Casimir bounds for Fe₅ as a sulfide-bridged cubane with a dangling site

All 5 sites are Fe²⁺ (s = 2). H = Σ J Sᵢ·Sⱼ over 7 bonds (model values, cm⁻¹):
J = 150 on 1–2, 1–3, 2–3, 2–4, 3–4, 4–5
J = 100 on 1–4
Bound E₀, the lowest of its 3125 energies, by splitting H into solvable pieces.

Bounds are rounded outwards (lower ones down, upper ones up). Gaps, the slack and its shares come from the printed numbers.

If H is a sum of pieces, E₀ is at least the sum of their lowest eigenvalues. S(A) sums the spins on the sites A, so S(A)² = Σ s(s+1) + 2Σ Sᵢ·Sⱼ. Two such spins of sizes a and b, coupled to c (written a ⊗ b → c), have S(A)·S(B) = [c(c+1) − a(a+1) − b(b+1)]/2. Images are under (2 3).

Minimizing each bond, E₀ ≥ −6×150×2×(2 + 1) − 100×2×(2 + 1) = −6000. That would need S₄·S(1,2,3,5) = −4×6 = −24, below its minimum −18.

A star is a site with some of its neighbours. A linear program shares the couplings among stars:
  100 S₄·S(1,2,3,5) ≥ −100×2×(8 + 1) = −1800
  50 S₄·S(2,3,5) ≥ −50×2×(6 + 1) = −700
  75 S₁·S(2,3) ≥ −75×2×(4 + 1) = −750
  75 S₂·S(1,3) ≥ −75×2×(4 + 1) = −750; likewise S₃·S(1,2)
Pairs in several pieces get their full J: 2×75 = 150 on 1–2, 2–3; 100 + 50 = 150 on 2–4, 4–5 (and pairs equivalent by symmetry). So E₀ ≥ −1800 − 700 − 750 − 2×750 = −4750. No weights do better: ⟨Sᵢ·Sⱼ⟩ = −5 on 1–2, 1–3, 2–3; −4 on 1–4, 2–4, 3–4; −6 on 4–5 obeys all such inequalities at this energy. But it makes S(1,2,3,4)² = 24 + 2×(−3×5 − 3×4) = −30, below its minimum 0.

Adding triangles and tetrahedra:
  75 S(1,2,3,4)² ≥ 0
  −50 S₁·S₄ ≥ −50×2×2 = −200
  150 S₄·S₅ ≥ −150×2×(2 + 1) = −900
Pairs in several pieces get their full J: 150 − 50 = 100 on 1–4. Subtract the squares' s(s+1) terms, 300×6 = 1800. So E₀ ≥ −200 − 900 − 1800 = −2900. Bicliques such as S(1,2)·S(3,4) gain nothing.

S(A)², S(B)² and S(A)·S(B) commute, so mixed pieces are solvable too, bonded or not:
  100 S₄·S(1,2,3,5) + 25 S(1,2,3,5)² is least at 2 ⊗ 4 → 2: 100×(−10) + 25×20 = −500
  50 S₄·S(2,3,5) + (25/3) S(2,3,5)² is least at 2 ⊗ 6 → 4: 50×(−14) + (25/3)×42 = −350
  −50 S₅·S(1,2,3) + 25 S(1,2,3)² is least at 2 ⊗ 2 → 4: −50×4 + 25×6 = −50
  50 S₁·S(2,3) + (25/2) S(2,3)² is least at 2 ⊗ 4 → 2: 50×(−10) + (25/2)×20 = −250
  −(50/3) S₅·S(2,3) + (25/6) S(2,3)² is least at 2 ⊗ 4 → 6: −(50/3)×8 + (25/6)×20 = −50
Pairs in several pieces get their full J: 3×50 = 150 on 1–2; 50 − 50 = 0 on 1–5; 2×50 + 25 + 50/3 + 25/3 = 150 on 2–3; 100 + 50 = 150 on 2–4, 4–5; 50 + 50/3 − 50/3 − 50 = 0 on 2–5. Subtract the squares' s(s+1) terms, (700/3)×6 = 1400. So E₀ ≥ −500 − 350 − 50 − 250 − 50 − 1400 = −2600.

Any state's mean energy bounds E₀ from above. A collinear state with 2, 3, 5 down frustrates 1–4, 2–3 and gives −5×600 + 400 + 600 = −2000. In a coupled state Sᵢ acts as gᵢS(A) (projection theorem), with g = 1 at first. Joining A to B adds the energy K times the product S(A)·S(B), where K = Σ J gᵢgⱼ over the bonds between them:
  Align S(2,3) to 4: g = 1/2, inner bonds 150×4 = 600.
  S₁ with S(2,3), 2 ⊗ 4 → 2: product (6 − 6 − 20)/2 = −10, K = 2×150×(1/2) = 150, energy −1500; g scales by (6 − 10)/6 = −2/3 and 5/3.
  S(1,2,3) with S₅, 2 ⊗ 2 → 4: product (20 − 6 − 6)/2 = 4, K = 0, energy 0; g scales by 1/2 and 1/2.
  S(1,2,3,5) with S₄, 4 ⊗ 2 → 2: product (6 − 20 − 6)/2 = −10, K = 100×(−1/3) + 2×150×(5/12) + 150×(1/2) = 500/3, energy −5000/3.
So E₀ ≤ 600 − 1500 − 5000/3 = −7700/3, with S = 2.

method | certified E₀ | relative gap to −2576.3
7 bonds | ≥ −6000.0 | 133%
+ 23 stars | ≥ −4750.0 | 84%
+ 5 triangles and tetrahedra | ≥ −2900.0 | 13%
+ 3 bicliques | ≥ −2900.0 | 13%
5 pieces as above | ≥ −2600.0 | 0.92%
SDP, ⟨O†O⟩ ≥ 0 for O linear in the spins (7 moments, <0.1 s) | ≥ −3000.1 | 16%
SDP, O quadratic (41 moments, <0.1 s) | ≥ −2590.2 | 0.54%
collinear | ≤ −2000.0 | 22%
coupled | ≤ −2566.6 | 0.38%
diagonalization (blocks ≤ 70, <0.1 s) | −2576.4 to −2576.3 | 0

Uncertified ⟨Sᵢ·Sⱼ⟩, averaged over images, in the ground state (coupled state in brackets): −4.98 (−5.00) on 1–2, 3.67 (3.33) on 1–4, 4.00 (4.00) on 2–3, −4.39 (−4.17) on 2–4, −4.87 (−5.00) on 4–5. The last split's slack, −2576.3 + 2600 = 23.7, divides among its pieces by how far their means in that state (from unrounded correlations) exceed their minima:
piece | mean | minimum | share with images
−(50/3) S₅·S(2,3) + (25/6) S(2,3)² | −36.9 | −50 | 55%
−50 S₅·S(1,2,3) + 25 S(1,2,3)² | −45.8 | −50 | 18%
50 S₄·S(2,3,5) + (25/3) S(2,3,5)² | −345.95 | −350 | 17%
50 S₁·S(2,3) + 12.5 S(2,3)² | −248.1 | −250 | 8%
100 S₄·S(1,2,3,5) + 25 S(1,2,3,5)² | −499.60 | −500 | 2%

Diagonalization finds S = 2 for the ground state. It puts other total spins, led by 1, above −2558.8, so at least 17.5 cm⁻¹ higher.